Power iteration with two-sided bounds for two bosons and an impurity on a tetrahedron

The bonds ⟨ij⟩ are 1–2, 1–3, 1–4, 2–3, 2–4, 3–4. Two bosons hop with amplitude −t and an impurity with −t′. Two bosons on one site have energy U, and each boson on the impurity's site adds V. Enclose the lowest eigenvalue E₀ for
  (a) t = 1; t′ = 4; U = 12; V = 1
  (b) t = 1; t′ = 2; U = −2; V = 6
  (c) t = 2; t′ = 1; U = 3; V = 6
  (d) t = 2; t′ = 3; U = 8; V = −1

Bounds are rounded outwards (lower ones down, upper ones up). Percentages come from the rounded numbers as printed.

(a) Let ψ depend on the particles' sites, in the order named. No off-diagonal element is positive, so by Perron–Frobenius some ground state is nonnegative and has every symmetry. Up to the site permutations (1 2 3 4) and (1 2), and exchanging the bosons, the amplitudes (with their weights) are ψ₁ on [1,1,1] (4), ψ₂ on [1,1,2] (12), ψ₃ on [1,2,1] (24), ψ₄ on [1,2,3] (24). The weight w counts the configurations that share an amplitude. H is symmetric for the squared norm Σ wψ², and ⟨H⟩ = Σ wψ(Hψ)/Σ wψ². On the amplitudes, H acts as
  (Hψ)₁ = 14ψ₁ − 12ψ₂ − 6ψ₃
  (Hψ)₂ = −4ψ₁ + 4ψ₂ − 2ψ₃ − 4ψ₄
  (Hψ)₃ = −ψ₁ − ψ₂ − 5ψ₃ − 10ψ₄
  (Hψ)₄ = −2ψ₂ − 10ψ₃ − 6ψ₄

For any positive ψ, E₀ lies between the least and the greatest ratio Hψ/ψ (Collatz–Wielandt), taken entry by entry. A well-chosen constant minus H amplifies the ground state. Apply 8 − H repeatedly, removing common factors. Each row gives valid bounds, rounded outwards, with the first entry that sets each, and the best are kept:
ψ | Hψ | least ratio | greatest ratio
(1, 1, 1, 1) | (−4, −6, −17, −18) | −18.0000 (ψ₄) | −4.0000 (ψ₁)
(12, 14, 25, 26) | (−150, −146, −411, −434) | −16.6924 (ψ₄) | −10.4285 (ψ₂)
(246, 258, 611, 642) | (−3318, −3742, −9979, −10478) | −16.3323 (ψ₃) | −13.4878 (ψ₁)
The last ψ has ⟨H⟩ = −322627224/19892472 ≤ −16.2185.

Hence −16.3323 ≤ E₀ ≤ −16.2185, a gap of 0.70% of the trial energy's depth below the best unsymmetrized configuration (at 0). Numerically (uncertified) E₀ ≈ −16.2308, so the lower bound has 89% of the slack.

(b) Now
  (Hψ)₁ = 10ψ₁ − 6ψ₂ − 6ψ₃
  (Hψ)₂ = −2ψ₁ − 6ψ₂ − 2ψ₃ − 4ψ₄
  (Hψ)₃ = −ψ₁ − ψ₂ + 2ψ₃ − 6ψ₄
  (Hψ)₄ = −2ψ₂ − 6ψ₃ − 4ψ₄

Apply 7 − H repeatedly:
ψ | Hψ | least ratio | greatest ratio
(1, 1, 1, 1) | (−2, −14, −6, −12) | −14.0000 (ψ₂) | −2.0000 (ψ₁)
(9, 21, 13, 19) | (−114, −246, −118, −196) | −12.6667 (ψ₁) | −9.0769 (ψ₃)
(177, 393, 209, 329) | (−1842, −4446, −2126, −3356) | −11.3130 (ψ₂) | −10.1722 (ψ₃)
The last ψ has ⟨H⟩ = −59434464/5624832 ≤ −10.5664.

Hence −11.3130 ≤ E₀ ≤ −10.5664, a gap of 8.7% of the trial energy's depth below the best unsymmetrized configuration (at −2). Numerically E₀ ≈ −10.6064, so the lower bound has 95% of the slack.

(c) Now
  (Hψ)₁ = 15ψ₁ − 3ψ₂ − 12ψ₃
  (Hψ)₂ = −ψ₁ + ψ₂ − 4ψ₃ − 8ψ₄
  (Hψ)₃ = −2ψ₁ − 2ψ₂ + ψ₃ − 6ψ₄
  (Hψ)₄ = −4ψ₂ − 6ψ₃ − 5ψ₄

Apply 11 − H repeatedly:
ψ | Hψ | least ratio | greatest ratio
(1, 1, 1, 1) | (0, −12, −9, −15) | −15.0000 (ψ₄) | 0.0000 (ψ₁)
(11, 23, 20, 26) | (−144, −276, −204, −342) | −13.1539 (ψ₄) | −10.2000 (ψ₃)
(265, 529, 424, 628) | (−2700, −6456, −4932, −7800) | −12.4204 (ψ₄) | −10.1886 (ψ₁)
The last ψ has ⟨H⟩ = −211594320/17418832 ≤ −12.1474.

Hence −12.4204 ≤ E₀ ≤ −12.1474, a gap of 2.2% of the trial energy's depth below the best unsymmetrized configuration (at 0). Numerically E₀ ≈ −12.1579, so the lower bound has 96% of the slack.

(d) Now
  (Hψ)₁ = 6ψ₁ − 9ψ₂ − 12ψ₃
  (Hψ)₂ = −3ψ₁ + 2ψ₂ − 4ψ₃ − 8ψ₄
  (Hψ)₃ = −2ψ₁ − 2ψ₂ − 8ψ₃ − 10ψ₄
  (Hψ)₄ = −4ψ₂ − 10ψ₃ − 7ψ₄

Apply 4 − H repeatedly:
ψ | Hψ | least ratio | greatest ratio
(1, 1, 1, 1) | (−15, −13, −22, −21) | −22.0000 (ψ₃) | −13.0000 (ψ₂)
(19, 17, 26, 25) | (−351, −327, −530, −503) | −20.3847 (ψ₃) | −18.4736 (ψ₁)
(427, 395, 634, 603) | (−8601, −7851, −12746, −12141) | −20.1429 (ψ₁) | −19.8759 (ψ₂)
The last ψ has ⟨H⟩ = −421551936/20975176 ≤ −20.0976.

Hence −20.1429 ≤ E₀ ≤ −20.0976, a gap of 0.24% of the trial energy's depth below the best unsymmetrized configuration (at −1). Numerically E₀ ≈ −20.0979, so the lower bound has over 99% of the slack.